Raising a lower bound one three-body moment at a time: 6 electrons in 5 orbitals of methoxyamine with its O–N bond stretched to 2.95 Å

Methoxyamine (CH₅NO, SMILES CON), with its O–N bond stretched from 1.43 to 2.95 Å. Bond lengths in Å: N–H7 1.02. We keep 6 electrons in 5 delocalized RHF/6-31G* orbitals, named by their main parts, and freeze the other 20. Filled in the mean field: 1 = σ(N–H7) + sp(N), 2 = σ(N–H7) − sp(N), 3 = σ(O–N). Empty: 4 = σ*(O–N), 5 = σ*(N–H7).

Let a_p and b_p remove an up and a down electron from orbital p, and E_pq = a_p†a_q + b_p†b_q. Then H = Σ h_pq E_pq + ½ Σ (pq|rs) (E_pq E_rs − δ_qr E_ps) is defined by these rounded integrals, with h_pq = h_qp and (pq|rs) = (qp|rs) = (rs|pq). Any others are set to zero. That can drop small repulsion integrals, apart from their mean field, which we add to h. With that and the rounding, this H is only a model of the active space. Energies are in millihartree.
h11 = −3410, h22 = −2929, h33 = −2056, h44 = −2343, h55 = −2173, h12 = 48, h13 = 25, h14 = 56, h15 = −385, h23 = −66, h24 = −71, h25 = −153, h34 = 630, h35 = 17, h45 = −6
(11|11) = 753, (11|22) = 582, (11|33) = 333, (11|44) = 436, (11|55) = 650, (22|22) = 661, (22|33) = 338, (22|44) = 438, (22|55) = 519, (33|33) = 441, (33|44) = 438, (33|55) = 296, (44|44) = 484, (44|55) = 381, (55|55) = 659
(12|12) = 95, (13|13) = 30, (14|14) = 49, (15|15) = 132, (23|23) = 21, (24|24) = 30, (25|25) = 72, (34|34) = 232, (35|35) = 8, (45|45) = 17
(11|12) = 35, (11|13) = −14, (11|14) = −8, (11|15) = 100, (11|23) = 25, (11|24) = 16, (11|25) = −4, (11|34) = −193, (11|35) = −5, (11|45) = −6, (22|12) = −59, (22|13) = −13, (22|14) = −11, (22|15) = 85, (22|23) = 31, (22|24) = 21, (22|25) = 71, (22|34) = −185, (22|35) = −4, (22|45) = 5, (33|12) = −18, (33|13) = 9, (33|14) = −9, (33|15) = 48, (33|23) = −11, (33|24) = −3, (33|25) = 27, (33|34) = 70, (33|35) = 2, (33|45) = 6, (44|12) = −27, (44|13) = 7, (44|14) = −17, (44|15) = 84, (44|23) = −2, (44|24) = 8, (44|25) = 45, (44|34) = −20, (44|45) = 4, (55|12) = 70, (55|13) = −11, (55|15) = 20, (55|23) = 20, (55|24) = 15, (55|25) = −27, (55|34) = −161, (55|35) = −3, (55|45) = −8
(12|13) = 5, (12|14) = 5, (12|15) = −36, (12|23) = −5, (12|24) = −4, (12|25) = −31, (12|34) = 10, (12|35) = 3, (12|45) = −6, (13|14) = −37, (13|15) = −3, (13|23) = −13, (13|24) = 13, (13|25) = 2, (13|34) = 12, (13|35) = 11, (13|45) = −16, (14|15) = −7, (14|23) = 14, (14|24) = −20, (14|25) = −7, (14|34) = 4, (14|35) = −14, (14|45) = 21, (15|23) = 8, (15|25) = 62, (15|34) = −53, (15|35) = −3, (15|45) = 5, (23|24) = −19, (23|25) = 4, (23|34) = −28, (24|25) = 4, (24|34) = −15, (24|45) = −2, (25|34) = −26, (25|45) = 6, (34|35) = 6, (34|45) = 3, (35|45) = −11

E₀ is the lowest energy of this finite-basis H for N↑ = 3 up and N↓ = 3 down electrons. Write u_p = a_p†a_p and d_p = b_p†b_p for the occupations. ⟨H⟩ is linear in the moments, the expectation values of normal-ordered products, which make up the reduced density matrices (RDMs). As H is real, we can take the state to be real, so that a product and its adjoint have the same moment. We also average every state over exchanging up and down, so that ⟨d1⟩ = ⟨u1⟩ and so on. Minimizing ⟨H⟩ over all values of the moments that meet a chosen set of necessary conditions is a semidefinite program, and gives a lower bound (the variational 2-RDM method, or bootstrap).

The N-representability conditions that we impose are:
- Sum rules: ⟨(N↑ − 3)X⟩ = ⟨(N↓ − 3)X⟩ = 0, where X is 1, a_p†a_q or b_p†b_q.
- Products of occupations have the moments of some probability distribution over determinants. Any other moment has the box bounds ±0.5.
- The square O†O has ⟨O†O⟩ ≥ 0 for every real combination O of the operators in a chosen basis, so that their moment matrix ⟨A†B⟩ is positive semidefinite. It has a block for each way of changing N↑ and N↓, up to exchanging them: a†a (with b†b and 1), a†b, aa, ba, a†a†, a†b†, a and a†. Complete blocks give the P (pair), Q (hole pair) and G (particle–hole) conditions.

This H is small enough to diagonalize, so we do that first. To make a trial state, we take the main kets of the exact lowest state, and optimize and round their amplitudes. This trial state, which we don't normalize, gives an upper bound. In its kets, pq creates the singlet pair a_p†b_q† + a_q†b_p†, and pp creates a_p†b_p†.
ψ = 200|11 22 33⟩ − 135|11 22 44⟩ − 24|11 22 34⟩ + 14|11 24 33⟩ − 13|22 33 55⟩ − 10|11 33 55⟩ + 9|22 44 55⟩ + 8|12 33 55⟩ + 7|11 44 55⟩ − 6|13 22 45⟩ − 5|12 44 55⟩ + 5|15 22 44⟩ + 4|11 23 44⟩ + 4|11 25 44⟩ − 3|11 25 33⟩ − 3|15 22 33⟩ + 2|11 25 34⟩ − 2|14 22 33⟩ − 2|22 33 44⟩ + 2|22 34 55⟩ + |11 34 55⟩ − |12 34 55⟩
Its energy is U ≈ −10393.343, and its correlation energy, counted from its first ket, is 178. The orbitals hold 1.98, 1.98, 1.37, 0.64 and 0.02 electrons, each rounded separately. By the gap we mean U minus the lower bound, and by a gain or loss a rise or fall of the lower bound.

Let T be a product that moves one or two electrons, and let Π project on a pattern of occupations of some spin orbitals that T leaves alone, its spectators. The Cauchy–Schwarz inequality gives |⟨ΠT⟩| ≤ √(⟨ΠT†T⟩⟨ΠTT†⟩), which is the condition from a 2×2 moment matrix. For T = a1†a2, say, T†T = u2(1 − u1) and TT† = u1(1 − u2). So the right side has the probabilities of the determinants that ΠT acts on and leads to, and our distribution gives both. With one spectator for a T that moves two electrons, or two for a T that moves one, the left sides for all the patterns share a single new three-body moment z: the average of T times the spectators' occupations. Each confines z to an interval, and if the intervals don't meet, the minimizer is ruled out.

We start with these operators in the basis:
Complete blocks: aa, ba, a†a†, a†b†
The bound is then −10462.9.

At each step we add one three-body moment with its inequalities. A candidate's conflict is the highest lower end of its intervals minus the lowest upper end, which is never positive in a true state. We work it out for every new moment whose patterns can all occur. Where it is positive, we shortlist the moments with the largest conflicts, the best by a cheap score that uses ψ, and a few at random. We try each candidate by solving again, and keep the best. Those that we show or work through are picked afterwards: the winner, and a random sample of the others. Choices are made before rounding, and ties or very near ties are broken arbitrarily. Gains, losses and computed bounds follow from the rounded gaps, so a very small gain or loss shows as zero. Moments, matrix entries, weights and other diagnostics are each rounded from unrounded values, so they can disagree in the last digits, or show as zero when small. Numbers are computed in floating point unless they are called proved. Proved bounds are rounded outwards, and the windows between them come from the printed numbers, as do percentages. By the minimizer we mean the optimal moments, taken near their analytic centre if they aren't unique.

Step 1. The gap is 69.6. We try 17 candidates, and show 8.
The off-diagonal moments that lower the minimizer's energy most, relative to ψ, are ⟨a1†b3†b4a5⟩ = 0.11 (0.02 in ψ; coefficient −212 in ⟨H⟩, counting every term with this moment), ⟨a1†a3†a5a4⟩ = −0.11 (0.00 in ψ; coefficient 156 in ⟨H⟩), ⟨a1†b1†b5a5⟩ = −0.13 (−0.06 in ψ; coefficient 264 in ⟨H⟩) and ⟨a1†b2†b5a5⟩ = −0.09 (−0.04 in ψ; coefficient 248 in ⟨H⟩).
The minimizer's likeliest determinants, leaving out mirror images, have these probabilities (and in ψ): u1u2u3d1d2d3 0.65 (0.66), u1u2u4d1d2d4 0.28 (0.30), u2u4u5d2d4d5 0.013 (0.0013), u1u4u5d1d4d5 0.0089 (0.0008), u1u2u3d1d2d4 0.0059 (0.0095), u1u4u5d2d4d5 0.0045 (0.0004), u1u2u3d1d3d4 0.0036 (0.0032).
(a) Take T = a1†b3†b4a5 and z = ⟨u3T⟩. The minimizer has ⟨T⟩ = 0.107 (0.02 in ψ; coefficient −212 in ⟨H⟩).
For u3 = 1, |z| ≤ √(0.00259 × 0.66) = 0.041.
For u3 = 0, |⟨T⟩ − z| ≤ √(0.017 × 0.0059) = 0.010, so 0.097 ≤ z ≤ 0.117.
The conflict is 0.056, and adding z gains 0.8.
(b) Take T = a1†b5†b4a5 and z = ⟨d1T⟩. The minimizer has ⟨T⟩ = 0.00092 (0.0000 in ψ; coefficient 20 in ⟨H⟩).
For d1 = 1, |z| ≤ √(0.000386 × 0.00049) = 0.00043.
For d1 = 0, |⟨T⟩ − z| ≤ √(0 × 0.00039) = 0.00000, so 0.00092 ≤ z ≤ 0.00092.
The conflict is 0.00049, and adding z gains 0.0.
Other candidates:
T | spectators | conflict | gain
a2†a5 | u4, d5 | 0.041 | 0.7
a2†a5 | d2, d5 | 0.043 | 0.5
a1†a3†a5a4 | d3 | 0.056 | 0.9
a1†b3†b4a5 | d5 | 0.10 | 5.6
a2†b3†b4a5 | d5 | 0.089 | 2.2
a1†b5†b4a3 | u4 | 0.00068 | 0.1
We keep T = a1†b3†b4a5 with spectator d5.

Step 2. The gap is 64.0. We try 20 candidates, and show 8.
(a) Take T = a2†b3†b4a5 and z = ⟨d5T⟩. The minimizer has ⟨T⟩ = 0.094 (0.01 in ψ; coefficient −104 in ⟨H⟩).
For d5 = 1, |z| ≤ √(0.018 × 0.0021) = 0.006.
For d5 = 0, |⟨T⟩ − z| ≤ √(0 × 0.64) = 0.000, so 0.094 ≤ z ≤ 0.094.
The conflict is 0.088, and adding z gains 2.5.
(b) Take T = a1†b4†b3a5 and z = ⟨d5T⟩. The minimizer has ⟨T⟩ = 0.055 (0.00 in ψ; coefficient −212 in ⟨H⟩).
For d5 = 1, |z| ≤ √(0.012 × 0.0035) = 0.006.
For d5 = 0, |⟨T⟩ − z| ≤ √(0 × 0.30) = 0.000, so 0.055 ≤ z ≤ 0.055.
The conflict is 0.049, and adding z gains 3.2.
Other candidates:
T | spectators | conflict | gain
a2†a3 | d3, d4 | 0.0022 | 0.0
a3†a4 | u1, d3 | 0.024 | 0.0
a3†a4 | u2, d3 | 0.024 | 0.1
a3†a4 | u5, d3 | 0.038 | 0.1
a3†a4 | u5, d4 | 0.028 | 0.0
a3†a4 | d4, d5 | 0.042 | 0.1
We keep T = a1†b4†b3a5 with spectator d5.

Step 3. The gap is 60.8. We try 19 candidates, and show 10.
Off the diagonal, the energy is lowered most by ⟨a1†a3†a5a4⟩ = −0.10 (0.00 in ψ; coefficient 156 in ⟨H⟩), ⟨a1†b1†b5a5⟩ = −0.11 (−0.06 in ψ; coefficient 264 in ⟨H⟩), ⟨d4a1†a5⟩ = −0.045 (−0.012 in ψ; coefficient 336 in ⟨H⟩) and ⟨a1†b3†b4a5⟩ = 0.07 (0.02 in ψ; coefficient −212 in ⟨H⟩).
(a) Take T = a2†a5 and z = ⟨d3d5T⟩. The minimizer has ⟨T⟩ = −0.031 (−0.018 in ψ; coefficient −612 in ⟨H⟩), ⟨d3T⟩ = 0.005 (−0.010 in ψ; coefficient 108 in ⟨H⟩) and ⟨d5T⟩ = 0.009 (0.002 in ψ; coefficient −108 in ⟨H⟩).
For d3 = 1 and d5 = 1, |z| ≤ √(0.0026 × 0.0050) = 0.004.
For d3 = 1 and d5 = 0, |⟨d3T⟩ − z| ≤ √(0.00044 × 0.65) = 0.017, so −0.012 ≤ z ≤ 0.022.
For d3 = 0 and d5 = 1, |⟨d5T⟩ − z| ≤ √(0.020 × 0.0043) = 0.009, so 0.000 ≤ z ≤ 0.018.
For d3 = 0 and d5 = 0, |⟨T⟩ − ⟨d3T⟩ − ⟨d5T⟩ + z| ≤ √(0 × 0.29) = 0.000, so 0.045 ≤ z ≤ 0.045.
The conflict is 0.041, and adding z gains 0.8.
(b) Take T = a2†b3†b4a5 and z = ⟨d5T⟩. The minimizer has ⟨T⟩ = 0.098 (0.01 in ψ; coefficient −104 in ⟨H⟩).
For d5 = 1, |z| ≤ √(0.020 × 0.0050) = 0.010.
For d5 = 0, |⟨T⟩ − z| ≤ √(0 × 0.64) = 0.000, so 0.098 ≤ z ≤ 0.098.
The conflict is 0.088, and adding z gains 2.3.
Other candidates:
T | spectators | conflict | gain
a2†a5 | u4, d5 | 0.029 | 0.5
a2†a5 | d1, d2 | 0.043 | 0.3
a2†a5 | d1, d5 | 0.041 | 0.3
a3†a4 | u2, d3 | 0.016 | 0.1
a3†a4 | u5, d3 | 0.027 | 0.1
a3†a4 | u5, d4 | 0.018 | 0.0
a3†a4 | d3, d5 | 0.030 | 0.1
a2†a3†a5a4 | d2 | 0.054 | 0.7
We keep T = a2†b3†b4a5 with spectator d5.

Step 4. The gap is 58.5. We try 18 candidates, and show 7.
The minimizer's likeliest determinants, leaving out mirror images, have these probabilities (and in ψ): u1u2u3d1d2d3 0.63 (0.66), u1u2u4d1d2d4 0.29 (0.30), u2u4u5d2d4d5 0.0078 (0.0013), u1u2u3d1d3d4 0.0065 (0.0032), u1u4u5d1d4d5 0.0063 (0.0008), u1u2u4d2d4d5 0.0041 (0.0004), u1u2u3d1d2d4 0.0033 (0.0095).
(a) Take T = a1†a3†a5a4 and z = ⟨d3T⟩. The minimizer has ⟨T⟩ = −0.096 (0.00 in ψ; coefficient 156 in ⟨H⟩).
For d3 = 1, |z| ≤ √(0.00231 × 0.64) = 0.038.
For d3 = 0, |⟨T⟩ − z| ≤ √(0.014 × 0.0046) = 0.008, so −0.104 ≤ z ≤ −0.088.
The conflict is 0.050, and adding z gains 0.4.
(b) Take T = a2†b4†b3a5 and z = ⟨d5T⟩. The minimizer has ⟨T⟩ = 0.048 (0.00 in ψ; coefficient −104 in ⟨H⟩).
For d5 = 1, |z| ≤ √(0.0067 × 0.0078) = 0.007.
For d5 = 0, |⟨T⟩ − z| ≤ √(0 × 0.29) = 0.000, so 0.048 ≤ z ≤ 0.048.
The conflict is 0.041, and adding z gains 1.2.
Other candidates:
T | spectators | conflict | gain
a1†a5 | u3, d3 | 0.015 | 0.1
a3†a4 | d2, d3 | 0.012 | 0.0
a3†a4 | d2, d4 | 0.013 | 0.0
a3†a4 | d3, d5 | 0.024 | 0.0
a1†a3†a5a4 | d4 | 0.045 | 0.4
We keep T = a2†b4†b3a5 with spectator d5.

Step 5. The gap is 57.3. We try 16 candidates, and show 9.
Off the diagonal, the energy is lowered most by ⟨a1†a3†a5a4⟩ = −0.10 (0.00 in ψ; coefficient 156 in ⟨H⟩), ⟨d4a1†a5⟩ = −0.05 (−0.01 in ψ; coefficient 336 in ⟨H⟩), ⟨a1†b1†b5a5⟩ = −0.11 (−0.06 in ψ; coefficient 264 in ⟨H⟩) and ⟨a1†b3†b4a5⟩ = 0.07 (0.02 in ψ; coefficient −212 in ⟨H⟩).
(a) Take T = a1†a5 and z = ⟨u4d3T⟩. The minimizer has ⟨T⟩ = −0.0315 (−0.021 in ψ; coefficient −1540 in ⟨H⟩), ⟨u4T⟩ = −0.0293 (−0.010 in ψ; coefficient 252 in ⟨H⟩) and ⟨d3T⟩ = 0.0227 (−0.009 in ψ; coefficient 192 in ⟨H⟩).
For u4 = 1 and d3 = 1, |z| ≤ √(0.00410 × 0.0133) = 0.0074.
For u4 = 1 and d3 = 0, |⟨u4T⟩ − z| ≤ √(0.01528 × 0.2904) = 0.0666, so −0.0959 ≤ z ≤ 0.0373.
For u4 = 0 and d3 = 1, |⟨d3T⟩ − z| ≤ √(0.003396 × 0.646) = 0.0468, so −0.0241 ≤ z ≤ 0.0695.
For u4 = 0 and d3 = 0, |⟨T⟩ − ⟨u4T⟩ − ⟨d3T⟩ + z| ≤ √(0.00327 × 0.0043) = 0.0037, so 0.0212 ≤ z ≤ 0.0286.
The conflict is 0.0138, and adding z gains 0.1.
(b) Take T = a3†a4 and z = ⟨d3d5T⟩. The minimizer has ⟨T⟩ = −0.027 (−0.0266 in ψ; coefficient 2520 in ⟨H⟩), ⟨d3T⟩ = −0.086 (−0.081 in ψ; coefficient 280 in ⟨H⟩) and ⟨d5T⟩ = −0.007 (−0.001 in ψ; coefficient −644 in ⟨H⟩).
For d3 = 1 and d5 = 1, |z| ≤ √(0.0079 × 0.0062) = 0.007.
For d3 = 1 and d5 = 0, |⟨d3T⟩ − z| ≤ √(0.00425 × 0.64) = 0.052, so −0.138 ≤ z ≤ −0.034.
For d3 = 0 and d5 = 1, |⟨d5T⟩ − z| ≤ √(0.028 × 0.0032) = 0.009, so −0.016 ≤ z ≤ 0.002.
For d3 = 0 and d5 = 0, |⟨T⟩ − ⟨d3T⟩ − ⟨d5T⟩ + z| ≤ √(0.290 × 0.0090) = 0.051, so −0.117 ≤ z ≤ −0.015.
The conflict is 0.027, and adding z gains 0.0.
Other candidates:
T | spectators | conflict | gain
a1†a5 | u3, d3 | 0.017 | 0.1
a1†a5 | d3, d5 | 0.013 | 0.2
a3†a4 | u2, d3 | 0.013 | 0.0
a3†a4 | d4, d5 | 0.025 | 0.0
a1†a3†a5a4 | d5 | 0.040 | 0.8
a2†b3†b5a3 | d2 | 0.00060 | 0.0
a1†b5†b4a3 | d3 | 0.0021 | 0.0
We keep T = a1†a3†a5a4 with spectator d5.

Step 6. The gap is 56.5. We try 18 candidates, and show 7.
(a) Take T = a1†a4†a5a3 and z = ⟨d5T⟩. The minimizer has ⟨T⟩ = −0.048 (0.01 in ψ; coefficient 148 in ⟨H⟩).
For d5 = 1, |z| ≤ √(0.0080 × 0.012) = 0.010.
For d5 = 0, |⟨T⟩ − z| ≤ √(0 × 0.29) = 0.000, so −0.048 ≤ z ≤ −0.048.
The conflict is 0.038, and adding z gains 1.4.
(b) Take T = a2†b2†b5a5 and z = ⟨u3T⟩. The minimizer has ⟨T⟩ = −0.090 (−0.05 in ψ; coefficient 144 in ⟨H⟩).
For u3 = 1, |z| ≤ √(0 × 0.64) = 0.000.
For u3 = 0, |⟨T⟩ − z| ≤ √(0.0089 × 0.291) = 0.051, so −0.141 ≤ z ≤ −0.039.
The conflict is 0.039, and adding z gains 0.2.
Other candidates:
T | spectators | conflict | gain
a3†a4 | u5, d4 | 0.022 | 0.0
a3†a4 | d2, d4 | 0.013 | 0.0
a3†a4 | d3, d5 | 0.032 | 0.0
a1†a4†a5a3 | d4 | 0.0049 | 0.0
a3†b3†b4a4 | u5 | 0.0080 | 1.0
We keep T = a1†a4†a5a3 with spectator d5.

Step 7. The gap is 55.1. We try 16 candidates, and show 11.
Off the diagonal, the energy is lowered most by ⟨a1†b3†b4a5⟩ = 0.08 (0.02 in ψ; coefficient −212 in ⟨H⟩), ⟨a1†a3†a5a4⟩ = −0.08 (0.00 in ψ; coefficient 156 in ⟨H⟩), ⟨u4a1†a5⟩ = −0.05 (−0.01 in ψ; coefficient 252 in ⟨H⟩) and ⟨d4a1†a5⟩ = −0.043 (−0.012 in ψ; coefficient 336 in ⟨H⟩).
The minimizer's likeliest determinants, leaving out mirror images, have these probabilities (and in ψ): u1u2u3d1d2d3 0.63 (0.66), u1u2u4d1d2d4 0.28 (0.30), u1u4u5d1d4d5 0.0088 (0.0008), u2u4u5d2d4d5 0.0070 (0.0013), u1u2u4d2d4d5 0.0060 (0.0004), u1u2u3d1d3d4 0.0051 (0.0032), u1u2u3d1d2d4 0.0037 (0.0095).
(a) Take T = a2†a5 and z = ⟨d4d5T⟩. The minimizer has ⟨T⟩ = −0.0322 (−0.018 in ψ; coefficient −612 in ⟨H⟩), ⟨d4T⟩ = −0.0519 (−0.01 in ψ; coefficient 180 in ⟨H⟩) and ⟨d5T⟩ = 0.0072 (0.002 in ψ; coefficient −108 in ⟨H⟩).
For d4 = 1 and d5 = 1, |z| ≤ √(0.0126 × 0.01051) = 0.0115.
For d4 = 1 and d5 = 0, |⟨d4T⟩ − z| ≤ √(0.00535 × 0.2921) = 0.0395, so −0.0914 ≤ z ≤ −0.0124.
For d4 = 0 and d5 = 1, |⟨d5T⟩ − z| ≤ √(0.00261 × 0.0093) = 0.0049, so 0.0023 ≤ z ≤ 0.0121.
For d4 = 0 and d5 = 0, |⟨T⟩ − ⟨d4T⟩ − ⟨d5T⟩ + z| ≤ √(0.003055 × 0.636) = 0.0441, so −0.0566 ≤ z ≤ 0.0316.
The conflict is 0.0147, and adding z gains 0.1.
(b) Take T = a2†a3†a5a4 and z = ⟨d5T⟩. The minimizer has ⟨T⟩ = −0.087 (−0.01 in ψ; coefficient 104 in ⟨H⟩).
For d5 = 1, |z| ≤ √(0.011 × 0.0069) = 0.009.
For d5 = 0, |⟨T⟩ − z| ≤ √(0.00277 × 0.64) = 0.042, so −0.129 ≤ z ≤ −0.045.
The conflict is 0.036, and adding z gains 0.5.
Other candidates:
T | spectators | conflict | gain
a3†a4 | u2, d3 | 0.013 | 0.0
a3†a4 | d2, d3 | 0.0094 | 0.0
a3†a4 | d2, d4 | 0.010 | 0.0
a3†a4 | d3, d5 | 0.017 | 0.0
a1†a3†a5a4 | d3 | 0.031 | 0.1
a2†a3†a5a4 | d3 | 0.054 | 0.5
a1†a4†a5a3 | d1 | 0.00085 | 0.0
a2†a4†a5a3 | d2 | 0.00087 | 0.0
a1†b3†b4a5 | u3 | 0.035 | 0.1
We keep T = a2†a3†a5a4 with spectator d5.

With 7 three-body moments, the bound is −10447.9 and the gap is 54.6. We stop here, because our limited search finds no candidate that gains much, though a wider one might. This is what each of the earlier moments is now worth:
T | spectators | gain when added | loss if removed now
a1†b3†b4a5 | d5 | 5.6 | 3.0
a1†b4†b3a5 | d5 | 3.2 | 1.9
a2†b3†b4a5 | d5 | 2.3 | 1.3
a2†b4†b3a5 | d5 | 1.2 | 1.4
a1†a3†a5a4 | d5 | 0.8 | 2.6
a1†a4†a5a3 | d5 | 1.4 | 0.7
For comparison, complete P, Q and G conditions with our distribution over determinants but none of these inequalities would leave a gap of 3.80. Adding the T1 and T2 conditions as well, ⟨O†O + OO†⟩ ≥ 0 for every cubic O, would leave 0.588.

The sum-of-squares certificate for the conditions that we chose, rounded to rational numbers and verified in exact arithmetic, proves E₀ ≥ −10448.0.

With the trial state, we have proved −10448.0 ≤ E₀ ≤ −10393.3, a window of 54.7, or 31% of ψ's correlation energy. Our earlier diagonalization gave E₀ ≈ −10393.9, so the lower bound is off by 54.1 and the upper by 0.6.